Rydberg blockade on a 9-site patch of the triangular lattice, at detuning Δ = −1

9 atoms sit on a triangular grid of spacing 1 (dots are empty):
   .   1   .   2   .
 3   4   5   6   7   8
   .   .   9   .   .
A radius of 1.3 blockades 11 pairs: 1–4, 1–5, 2–6, 2–7, 3–4, 4–5, 5–6, 5–9, 6–7, 6–9, 7–8. No such pair may be doubly excited. In units of half the Rabi frequency, H = −Σ σˣᵢ − Δk on the allowed configurations, where k counts excited atoms and Δ = −1. Bound the lowest energy E₀.

Bounds, including those on Hψ/ψ, ⟨k⟩ and the cliques' levels, are rounded outwards (lower ones down, upper ones up). Widths come from the printed bounds.

Keeping the blockade only inside the cliques {1,4,5}, {2,6,7}, {3}, {8}, {9} enlarges the space, which can only lower the energy. Each clique is then a superatom whose drive grows as √size, with lowest level −(−1 + √(1 + 4×3))/2 > −1.303 and −(−1 + √(1 + 4×1))/2 > −0.619, so E₀ ≥ −2×1.303 − 3×0.619 = −4.463.

Off-diagonal elements are ≤ 0, so E₀ ≥ min Hψ/ψ for any ψ > 0 (Barta). The N(k) configurations with k excitations leave at most F(k) atoms free to be excited. Take ψ = 0.52ᵏ. Then Hψ/ψ (last column) is lowest for an excited set that leaves the most free:
k | N | such a set | its free atoms | F | −k/0.52 + k − 0.52F ≥
0 | 1 | {} | {1…9} | 9 | −4.68
1 | 9 | {3} | {1,2,5…9} | 7 | −4.57
2 | 25 | {1,3} | {2,6,7,8,9} | 5 | −4.45
3 | 25 | {1,3,8} | {2,6,9} | 3 | −4.33
4 | 9 | {1,2,3,8} | {9} | 1 | −4.22
5 | 1 | {1,2,3,8,9} | {} | 0 | −4.62
So this ψ gives E₀ ≥ −4.68. From above, ψ = 0.45ᵏ weights the rows by N×0.2025ᵏ ≈ 1, 1.82, 1.03, 0.208, 0.0151, 0.000341. The unrounded weights give ⟨k⟩ ≥ 1.119, so E₀ ≤ −(−1 + 2/0.45)⟨k⟩ ≤ −3.85.

Now let ψ be any function of k. Barta gives E₀ ≥ −4.51 if every ratio r(k) = ψ(k+1)/ψ(k) has F(k)r(k) ≤ 4.51 + k − k/r(k−1). Rounding each down:
  r(0) = 4.51/9 → 0.501
  r(1) = (4.51 + 1 − 1/0.501)/7 → 0.501
  r(2) = (4.51 + 2 − 2/0.501)/5 → 0.503
  r(3) = (4.51 + 3 − 3/0.503)/3 → 0.515
  r(4) = (4.51 + 4 − 4/0.515)/1 → 0.743
and finally 4.51 + 5 − 5/0.743 ≈ 2.8 ≥ 0. This is a tridiagonal eigenproblem with squared off-diagonals (k+1)F(k) = 9, 14, 15, 12, 5. Rayleigh's upper bound replaces F(k) by its mean (k+1)N(k+1)/N(k), giving 9, 2²×25/9 ≈ 11.1, 3²×25/25 ≈ 9.00, 4²×9/25 ≈ 5.76, 5²×1/9 ≈ 2.78.

Or each excited atom brings its own factor:
atoms | neighbours | factor | true occupation ≈
3, 8 | 3: {4} | 0.61 | 0.21
1, 2 | 1: {4,5} | 0.5 | 0.17
9 | 9: {5,6} | 0.52 | 0.17
4, 7 | 4: {1,3,5} | 0.38 | 0.08
5, 6 | 5: {1,4,6,9} | 0.34 | 0.06
Of the 70 configurations, none is worse than the first of these three:
  {2,3,5,8} excited, none free: 4 − 1/0.5 − 2/0.61 − 1/0.34 ≥ −4.220
  {3,5,7} excited, none free: 3 − 1/0.61 − 1/0.34 − 1/0.38 ≥ −4.213
  {1,2,3,8,9} excited, none free: 5 − 2/0.5 − 2/0.61 − 1/0.52 ≥ −4.202
So E₀ ≥ −4.220, against −4.68 with one factor.

Barta's and Rayleigh's bounds, each optimized separately, with parameters counted after symmetry and widths relative to the 3.9362 that driving provably gains:
  ψ(k), from the two tridiagonal eigenvalues (5 parameters): [−4.5007, −3.8626], 16%
  a factor per excited atom (5 parameters): [−4.1887, −3.9331], 6.5%
  × a function of k (9 parameters): [−4.0312, −3.9343], 2.5%
  × a factor per free atom (11 parameters): [−3.9474, −3.9361], 0.29%
  × pair factors at distance 2 in the blockade graph (15 parameters): [−3.9415, −3.9362], 0.13%
  eigenvector (all 70 configurations): [−3.9363, −3.9362]

Eigenvectors also give E₀ ≥ −3.6508 at Δ = −1.25 and −4.2596 at −0.75. By concavity in Δ, the ground state's ⟨k⟩ lies between 4(3.9362 − 3.6508) = 1.1416 and 4(4.2596 − 3.9362) = 1.2936.